The monomer–dimer gas on the dual martini lattice with two types of bond

The infinite dual martini lattice has sites A and B in each cell (r₁,r₂). With a bare letter meaning cell 0, the bonds of type 1 are the translates of A–A(1,0), A–A(0,1), A–A(1,−1), A–B and A–B(−1,0); those of type 2 are the translates of A–B(0,−1). Dimers cover bonds, no two sharing a site, with activity 3z on type 1 and z on type 2, where z = 1. Bound the pressure p = lim (ln Z)/N per site.

Bounds are rounded outwards (lower ones down, upper ones up), and the gaps between them come from the printed numbers.

By Heilmann–Lieb the matching polynomial's roots are real, with squares x ≤ 4×24 = 96, as a path continues along bonds of total weight at most 24. So p is the mean of g(x) = ½ ln(1 + x), whose derivatives alternate in sign. By Godsil, ⟨xᵏ⟩ counts closed walks of length 2k on the tree of self-avoiding paths, each outward step weighted by its activity over z.

From A, the paths of 1, 2, … steps weigh 25, 426, 6648, 100314, and the closed walks of 2, 4, … steps 25, 25² + 6×3×22 + 2×3×4 + 6 = 1051, 25³ + 2×25×426 + 6×3×22² + 2×3×4² + 6² + 6648 = 52417, then 2840569 and 161591497.
From B, the paths of 1, 2, … steps weigh 7, 156, 2814, 44316, and the closed walks of 2, 4, … steps 7, 7² + 2×3×22 + 24 = 205, 7³ + 2×7×156 + 2×3×22² + 24² + 2814 = 8821, then 443095 and 24088705.
With five rings of 3 bonds per cell, of total weight 99, the mean first departs from that on the tree of all non-reversing paths at k = 3: 30916 − 6×99/2 = 30619.

For k = 0, 1, …, the moments mₖ = ⟨xᵏ⟩ begin 1, 16, 628, 30619, 1641832, 92840101, 5430599965, 325198250890. The means of (96 − x)xᵏ begin 80, 908, 29669, 1297592, 64775771, 3482049731.

A Gauss, Radau or Lobatto rule replaces the spectrum by a few weighted nodes with the same moments up to order K, fixing none, one or both ends of x's range as nodes. The others are the roots of a polynomial that is orthogonal under the weight which vanishes at those ends. The rule integrates a Hermite interpolant of g, whose remainder has one sign, so rules with a node at 0 give lower bounds and the others upper bounds.
K = 1: Lobatto gives (5/6) g(0) + (1/6) g(96), so p ≥ 0.381.
   Gauss gives g(16), so p ≤ 1.417.
K = 2: Radau gives (93/157) g(0) + (64/157) g(157/4), so p ≥ 0.753.
   Radau gives 0.9451 g(227/20) + (93/1693) g(96) ≈ 1.188 + 0.126, so p ≤ 1.314.
K = 3: Lobatto gives 0.5439 g(0) + 0.4388 g(32.68) + 0.01730 g(96) ≈ 0 + 0.7716 + 0.0396, so p ≥ 0.811.
   Gauss, from the roots of 124x² − 6857x + 31840, gives 0.75850 g(5.1169) + 0.24150 g(50.181) ≈ 0.68684 + 0.47520, so p ≤ 1.163.
K = 4: Radau, from the roots of 6368x² − 469372x + 6236489, gives 0.4370 g(0) + 0.40342 g(17.39) + 0.15954 g(56.32) ≈ 0 + 0.587 + 0.323, so p ≥ 0.910.
   Radau, from the roots of 516352x² − 25622636x + 99321325, gives 0.72114 g(4.2383) + 0.2732 g(45.38) + 0.005683 g(96) ≈ 0.5971 + 0.5241 + 0.0130, so p ≤ 1.135.
K = 5: Lobatto, from the roots of x² − 68.19x + 799.0, gives 0.4129 g(0) + 0.40081 g(15.03) + 0.18450 g(53.16) + 0.0017432 g(96) ≈ 0 + 0.556 + 0.368 + 0.004, so p ≥ 0.928.
   Gauss, from the roots of 302849x³ − 27311988x² + 572512533x − 1281205595, gives 0.6154 g(2.536) + 0.2683 g(27.94) + 0.1163 g(59.71) ≈ 0.389 + 0.451 + 0.239, so p ≤ 1.079.

Gaps are relative to the last row's midpoint, p ≈ 1.01.
K | p ≥ | p ≤ | gap/p
6 | 0.964 | 1.068 | 10%
7 | 0.972 | 1.044 | 7.1%
8 | 0.988 | 1.039 | 5.0%
9 | 0.991 | 1.028 | 3.7%
These rules and 9 exact moments took 0.6 s. The Mayer series begins 8 − 157 + 30619/6 − 205229 ≈ −200275, with growing terms. Over a range of z, K = 8 gives:
z | p ≥ | p ≤
1/4 | 0.5754 | 0.5804
1/2 | 0.771 | 0.791
1 | 0.988 | 1.039
2 | 1.216 | 1.321
4 | 1.452 | 1.629
10 | 1.770 | 2.061

The covered share of the sites is ρ = ⟨zx/(1 + zx)⟩. Its derivatives in x alternate too, and the rules without the top node are Padé approximants. These are the first few.
ρ ≤ 16z/(1 + 16z) ≤ 0.9412
ρ ≥ 64z/(4 + 157z) ≥ 0.3975
ρ ≤ (1984z + 31840z²)/(124 + 6857z + 31840z²) ≤ 0.8713
ρ ≥ (101888z + 3510848z²)/(6368 + 469372z + 6236489z²) ≥ 0.5382
K = 9 gives 0.651 ≤ ρ ≤ 0.748. The Bethe approximation, which ignores rings, gives p ≈ 1.0140, and that is not excluded by the bounds.